Seven strictly correlated electrons in a harmonic wire

On a continuous line, ρ is the density of oscillator levels of unit length, occupied by 1 in n = 0, 1 in n = 1, 1 in n = 2, 2 in n = 3 and 2 in n = 4. Pairs at distance d repel with w = exp(−d/2). V is the least mean repulsion of any plan, a joint distribution of the seven positions with density ρ.

Bounds on the repulsion are rounded outwards (lower ones down, upper ones up). Gaps come from the printed numbers.

Let N(x) be the mean number to the left of x. For falling, convex w, Seidl's plan is optimal (Colombo, De Pascale and Di Marino): draw t uniformly from (0, 1), and put the electrons where N(x) = t, t + 1, t + 2, t + 3, t + 4, t + 5 and t + 6. It keeps the count in every interval as steady as whole numbers allow. Here the electrons' territories meet at x = −2.11, −1.21, −0.41, 0.41, 1.21 and 2.11.

To bound its energy, cut t into K equal slices. Since w is convex, a pair's mean repulsion in a slice is at least w at its mean distance (Jensen), and at most the chord of w there, drawn across all distances that the positions' ranges allow (w at the least, if they are unbounded). For K = 5, with the chords from unrounded positions:
t | ranges of the positions | mean positions | repulsion ≥ | ≤
0 to 0.2 | −∞ to −2.81, −2.11 to −1.96, −1.21 to −1.05, −0.41 to −0.24, 0.41 to 0.58, 1.21 to 1.40, 2.11 to 2.25 | −3.070, −2.035, −1.130, −0.324, 0.494, 1.306, 2.178 | 7.971 | 8.288
0.2 to 0.4 | −2.81 to −2.57, −1.96 to −1.80, −1.05 to −0.90, −0.24 to −0.08, 0.58 to 0.74, 1.40 to 1.61, 2.25 to 2.40 | −2.680, −1.881, −0.972, −0.159, 0.661, 1.505, 2.322 | 8.152 | 8.184
0.4 to 0.6 | −2.57 to −2.40, −1.80 to −1.61, −0.90 to −0.74, −0.08 to 0.08, 0.74 to 0.90, 1.61 to 1.80, 2.40 to 2.57 | −2.4807, −1.7056, −0.8187, 0.0000, 0.8187, 1.7056, 2.4807 | 8.174 | 8.205
0.6 to 0.8 | −2.40 to −2.25, −1.61 to −1.40, −0.74 to −0.58, 0.08 to 0.24, 0.90 to 1.05, 1.80 to 1.96, 2.57 to 2.81 | −2.322, −1.505, −0.661, 0.159, 0.972, 1.881, 2.680 | 8.152 | 8.184
0.8 to 1 | −2.25 to −2.11, −1.40 to −1.21, −0.58 to −0.41, 0.24 to 0.41, 1.05 to 1.21, 1.96 to 2.11, 2.81 to ∞ | −2.178, −1.306, −0.494, 0.324, 1.130, 2.035, 3.070 | 7.971 | 8.288

Averaging over the slices, with the last upper bound standing for V in gap/V:
K | V ≥ | V ≤ | gap/V | time
1 | 8.07 | 10.31 | 28% | 0.06 s
2 | 8.08 | 8.74 | 8.2% | 0.1 s
5 | 8.0840 | 8.2298 | 1.8% | 0.6 s
20 | 8.0865 | 8.1058 | 0.24% | 0.7 s
100 | 8.08709 | 8.08954 | 0.030% | 3 s
500 | 8.08717 | 8.08754 | 0.0046% | 18 s

The dual certificate is the Kantorovich potential u, whose slope at x is the leftward force from the other electrons when one is at x. With u(−∞) = 0, uncertified and from unrounded positions:
x | ρ | N(x) | the others | u′ | u
−3.5 | 0.058 | 0.012 | −2.1, −1.2, −0.4, 0.4, 1.2, 2.1 | 0.66 | 1.33
−3 | 0.38 | 0.103 | −2.0, −1.1, −0.3, 0.5, 1.3, 2.2 | 0.82 | 1.70
−2.5 | 1.1 | 0.476 | −1.7, −0.8, 0.0, 0.8, 1.7, 2.5 | 0.90 | 2.13
−2 | 1.3 | 1.148 | −2.9, −1.1, −0.3, 0.5, 1.4, 2.2 | 0.51 | 2.54
−1.5 | 0.96 | 1.705 | −2.3, −0.7, 0.2, 1.0, 1.9, 2.7 | 0.51 | 2.79
−1 | 1.3 | 2.263 | −2.7, −1.9, −0.2, 0.6, 1.5, 2.3 | 0.27 | 3.00
−0.5 | 1.2 | 2.893 | −2.2, −1.3, 0.3, 1.1, 2.0, 3.0 | 0.23 | 3.12
0 | 1.3 | 3.500 | −2.5, −1.7, −0.8, 0.8, 1.7, 2.5 | 0.00 | 3.15
0.5 | 1.2 | 4.107 | −3.0, −2.0, −1.1, −0.3, 1.3, 2.2 | −0.23 | 3.12
1 | 1.3 | 4.737 | −2.3, −1.5, −0.6, 0.2, 1.9, 2.7 | −0.27 | 3.00
1.5 | 0.96 | 5.295 | −2.7, −1.9, −1.0, −0.2, 0.7, 2.3 | −0.51 | 2.79
2 | 1.3 | 5.852 | −2.2, −1.4, −0.5, 0.3, 1.1, 2.9 | −0.51 | 2.54
2.5 | 1.1 | 6.524 | −2.5, −1.7, −0.8, 0.0, 0.8, 1.7 | −0.90 | 2.13
3 | 0.38 | 6.897 | −2.2, −1.3, −0.5, 0.3, 1.1, 2.0 | −0.82 | 1.70
3.5 | 0.058 | 6.988 | −2.1, −1.2, −0.4, 0.4, 1.2, 2.1 | −0.66 | 1.33